Two-orbital bosons with pair exchange on the kagome lattice at filling 1

Each site of the infinite kagome lattice (corner-sharing triangles) holds any number of bosons a and b, with n = n_a + n_b. A site has 4 neighbours.
H = −Σ_⟨ij⟩ K_ij + Σ u_i, with K_ij = a_i†a_j + b_i†b_j + h.c. and u = 3n(n − 1) − (a†² + b†²)(a² + b²).
Bound e, the lowest energy per site at mean density ⟨n⟩ = 1.

Bounds and percentage ranges are rounded outwards (lower ends down, upper ends up). Gaps and other percentages come from the printed numbers.

Anderson's bound writes H as a sum of overlapping cluster Hamiltonians h, each at least its lowest level. A chemical potential handles the density: replacing u by v = u + n shifts e by 1. Each h conserves N = Σ n, so small N can be diagonalized (levels at or near the minimum are rounded down, to certified floors). For the tail of large N, h is bounded by a sum of one-site floors, since ±K_ij ≤ n_i + n_j, and (a†² + b†²)(a² + b²) ≤ n² gives u ≥ −3n + 2n².
A bond has h = −K₁₂ + ¼(v₁ + v₂). On |b, b⟩, |a, b⟩, |a, a⟩, |b², 0⟩, |ab, 0⟩, |a², 0⟩ (symmetrized) it is [1/2, 0, 0, −2, 0, 0; 0, 1/2, 0, 0, −2, 0; 0, 0, 1/2, 0, 0, −2; −2, 0, 0, 3/2, 0, −1/2; 0, −2, 0, 0, 2, 0; 0, 0, −2, −1/2, 0, 3/2]. For N = 0…4 the lowest levels are 0, −0.75, −1.2656, −1.153, −0.791. For whole n the floor is 0.5n² − 1.5n ≥ n − 3 on each end, so h ≥ N − 6, which is at least −1 from N = 5 on. So e ≥ −1 + 2 × (−1.2656) ≥ −3.532.

For the star of bonds around a site, let h be 0.57u + 0.65n at the centre, plus the mean of 0.43u + 0.87n − 2K over its 4 neighbours. For N = 0…8 the lowest levels are 0, −0.589, −1.03, −1.244, −1.398, −1.3987, −1.345, −1.148, −0.898, and none is below −0.499 from there to N = 13. For whole n the floor is 1.14n² − 3.06n ≥ 0.6n − 2.76 on the centre and 0.215n² − 0.605n ≥ 0.6n − 1.68 on each of 4 tips, so h ≥ 0.6N − 9.48, which is at least −1.08 from N = 14 on. The stars add up to H with u replaced by u + 1.52n, so e ≥ −1.52 − 1.3987 ≥ −2.919.

Trial states bound e from above. The best Gutzwiller product of one-site states that was found has probabilities P(0), P(1), … ≈ 0.270, 0.492, 0.207, 0.029, 0.002, <0.001, … with a condensate amplitude of 0.95. From its unrounded amplitudes, on-site energy 1.014 and hopping −3.631 give e ≤ −2.617. Products of clusters of 2 sites, holding 1/4 of the bonds, give −2.632.

In the table, a cluster's bonds first have equal weights within a class, each with its share of its ends. Then each u, n and bond gets its own weight. The chemical potential is optimized for every entry. Sectors up to the listed N are certified one by one, on symmetric states, which hold the lowest level by Perron–Frobenius. A star's rim is the bonds among its tips. Gaps from the reweighted bounds to −2.632 are relative to T = 3.63, the size of the hopping energy in the cluster product.
clusters | sites | N ≤ | states in the largest sector | e ≥ (equal) | e ≥ (reweighted) | gap | seconds
bonds | 2 | 18 | 670 | −3.532 | −3.532 | 25% | 0.2
pairs of adjacent bonds | 3 | 8 | 671 | −3.121 | −3.117 | 13% | 0.2
triangles | 3 | 8 | 242 | −3.106 | −3.106 | 13% | 0.08
stars | 5 | 13 | 28436 | −2.922 | −2.919 | 7.9% | 5
stars with their rims | 5 | 13 | 69568 | −2.945 | −2.919 | 7.9% | 17

Once averaged over the lattice's symmetries, a state has the same ⟨n⟩, ⟨u⟩ and ⟨K⟩ throughout each class, and reweighting exploits that. The optimum of the equally weighted stars with their rims has these uncertified averages:
part | averages | its best share of the class's u or K
α: 1 site of degree 4 | ⟨n⟩ = 1.00, ⟨u⟩ = 0.861 | 0.55
β: 4 sites of degree 2 | ⟨n⟩ = 1.00, ⟨u⟩ = 0.781 | 0.45
4 bonds α–β | ⟨K⟩ = 1.86 | 0.97
2 bonds β–β | ⟨K⟩ = 1.92 | 0.03
After reweighting, ⟨u⟩ = 0.833 on sites and ⟨K⟩ = 1.88 on bonds. Leaving the weights of n, of u or of the bonds unoptimized gives −2.921, −2.936 or −2.942. With all weights free, also making equivalent sites agree on every P(n) up to n = 4 gives −2.918. At the reweighted optimum (−2.919) the 5-site cluster has N = 5, and P(n) ≈ 0.254, 0.514, 0.210, 0.021, 0.001, <0.001, … on a site of degree 4, against 0.269, 0.494, 0.207, 0.028, 0.002, <0.001, … in the cluster product. Thus −2.918 ≤ e ≤ −2.632, and the Gutzwiller bound is too high by 0.41% to 8.3% of T.

With the hopping scaled by s, using reweighted triangles:
s | e ≥ | Gutzwiller e ≤
1/4 | −0.423 | −0.203
1/2 | −1.246 | −0.898
3/4 | −2.159 | −1.728
5/4 | −4.070 | −3.538
3/2 | −5.045 | −4.478
2 | −7.010 | −6.393
As e is concave in s, the true hopping energy at s = 1 is at least (−7.01 + 2.632)/1 = −4.378 and at most (−2.632 + 0.423)/0.75 < −2.945.